Freezing one spin at a time: a lower bound for a 12-site piece of the triangular lattice in the Hubbard model

The sites, with one orbital each, lie on a triangular grid:

   1           2
 3   4   5   6   7
   8   9  10
        11  12

The 20 nearest-neighbour bonds are 3–4–5–6–7, 8–9–10–11–12, 1–3, 1–4, 2–6, 2–7, 3–8, 4–8, 4–9, 5–9, 5–10, 6–10, 9–11 and 10–12. The Hamiltonian is H = −t Σ hᵢⱼ + U Σ nᵢ↑nᵢ↓, where hᵢⱼ = Σσ (c†ᵢσ cⱼσ + h.c.) hops along a bond. Here t = 1 and U = 3, so energies are in units of t.

We bound E₀, the lowest energy of this finite lattice model with 10 electrons, from below using only 12×12 matrices.

Bounds are rounded outwards (lower ones down, upper ones up), unless marked “about”. Gaps and percentages come from the printed numbers.

The one-electron levels are −3.828, −2.529, −1.893, −0.756, −0.322, 0.436, 0.859, 1, 1.339, 1.597, 1.939 and 2.158, so 10 free electrons close a shell below a gap of 0.758. Minimizing the one-body part and the interaction separately gives about −18.66. From above, the best determinant found, which breaks spin symmetry with |n↑ − n↓| up to 0.57, gives −12.453 and a Lanczos vector of spin 0 over 627,264 determinants gives E₀ ≤ −13.741, a correlation energy of 1.288.

Every multiplet has a state with five electrons of each spin. Write H = H↑ + H↓, where H↑ has the up spins' one-body terms and half of the interaction. The down electrons don't move in H↑ (a Falicov–Kimball model), so its minimum is found by freezing them on five sites, raising those by 1.5, and filling the lowest five levels. H↓ has the same minimum. There are 792 patterns, in 582 symmetry classes, and all were bounded in interval arithmetic in 0.02 s. These are the lowest eight and the highest two. A bond is cut if just one of its ends holds a frozen electron.

frozen on | equivalent patterns | bonds cut | moving electrons there | energy ≥
{2, 3, 9, 10, 12} | 2 | 13 | 1.01 | −7.2040
{2, 3, 4, 9, 12} | 2 | 13 | 1.03 | −7.1950
{2, 3, 4, 10, 12} | 2 | 13 | 1.04 | −7.1944
{2, 4, 9, 10, 12} | 2 | 13 | 1.05 | −7.1721
{2, 3, 4, 10, 11} | 2 | 14 | 1.09 | −7.1707
{2, 3, 4, 9, 11} | 2 | 12 | 1.06 | −7.1656
{2, 3, 4, 9, 10} | 2 | 14 | 1.10 | −7.1647
{2, 3, 6, 9, 12} | 2 | 14 | 1.02 | −7.1631
{2, 5, 6, 7, 8} | 1 | 7 | 1.60 | −6.4738
{1, 3, 5, 11, 12} | 1 | 10 | 1.60 | −6.4371

With {2, 3, 9, 10, 12} frozen, the filled levels are −3.277, −2.078, −1.359, −0.351 and −0.139, and the next is 0.954. Before rounding, the filled levels add up to the table's first energy, so E₀ ≥ 2×(−7.2040) = −14.4080. That closes 86% of the distance from −18.66 to the upper bound and leaves 52% of the correlation energy.

Nothing yet makes the frozen and the moving electrons share one density, as the two spins do at Sᶻ = 0 in any multiplet. Adding Σ wᵢ(nᵢ↑ − nᵢ↓) to H↑ and subtracting it from H↓ leaves H unchanged, and keeps the halves mirror images. A moving electron now pays wᵢ and a frozen one −wᵢ. The table gives mean densities per spin and site for the pattern above, each rounded on its own, and tuned values of w, with w₁ = 0.

equivalent sites | frozen | moving | trial state | w
1 | 0 | 0.73 | 0.45 | 0
2, 7 | 1/2 | 0.35 | 0.42 | −0.07
3 | 1 | 0.19 | 0.40 | −0.07
4 | 0 | 0.39 | 0.35 | −0.05
5 | 0 | 0.61 | 0.46 | 0.06
6 | 0 | 0.44 | 0.41 | −0.01
8 | 0 | 0.67 | 0.44 | −0.04
9 | 1 | 0.22 | 0.43 | −0.04
10 | 1 | 0.24 | 0.38 | −0.04
11 | 0 | 0.62 | 0.42 | −0.01
12 | 1 | 0.18 | 0.42 | −0.03

lowest patterns now | bonds cut | filled levels' sum ≥ | Σw over the pattern | energy ≥
{2, 4, 6, 10, 11} | 13 | −7.2526 | −0.18 | −7.0726
{2, 4, 5, 6, 11} | 12 | −7.1508 | −0.08 | −7.0708
{2, 4, 5, 10, 11} | 13 | −7.1789 | −0.11 | −7.0689
{3, 4, 6, 9, 11} | 14 | −7.2486 | −0.18 | −7.0686
{1, 2, 4, 10, 11} | 13 | −7.2381 | −0.17 | −7.0681
{1, 2, 5, 8, 11} | 14 | −7.1276 | −0.06 | −7.0676

So E₀ ≥ 2×(−7.0726) = −14.1452, and the gap shrinks by 39%, to 31% of the correlation energy. For other U and electron numbers N the same steps give:

U | N | a lowest pattern at w = 0 | bonds cut | E₀ ≥ | with tuned w | E₀ ≤ (determinant)
−4 | 10 | {1, 2, 5, 8, 11} | 14 | −30.979 | −30.423 | −28.191
0.5 | 10 | {2, 3, 4, 10, 11} | 14 | −17.773 | −17.671 | −17.598
2 | 10 | {2, 3, 4, 10, 12} | 13 | −15.543 | −15.297 | −14.438
4 | 10 | {2, 3, 9, 10, 12} | 13 | −13.493 | −13.220 | −10.930
8 | 10 | {2, 3, 9, 10, 12} | 13 | −11.089 | −10.932 | −7.737
16 | 10 | {2, 3, 7, 10, 12} | 10 | −9.272 | −8.984 | −5.614
3 | 4 | {2, 7} | 2 | −12.545 | −11.915 | −11.551
3 | 6 | {1, 5, 12} | 8 | −15.433 | −14.790 | −14.127
3 | 8 | {1, 8, 9, 12} | 10 | −15.606 | −15.266 | −14.052
3 | 12 | {2, 3, 4, 6, 9, 10} | 14 | −11.722 | −10.989 | −8.859
3 | 14 | {3, 4, 5, 6, 8, 9, 10} | 7 | −7.117 | −6.328 | −4.353
3 | 16 | {3, 4, 5, 6, 8, 9, 10, 11} | 6 | −1.033 | 0.058 | 1.586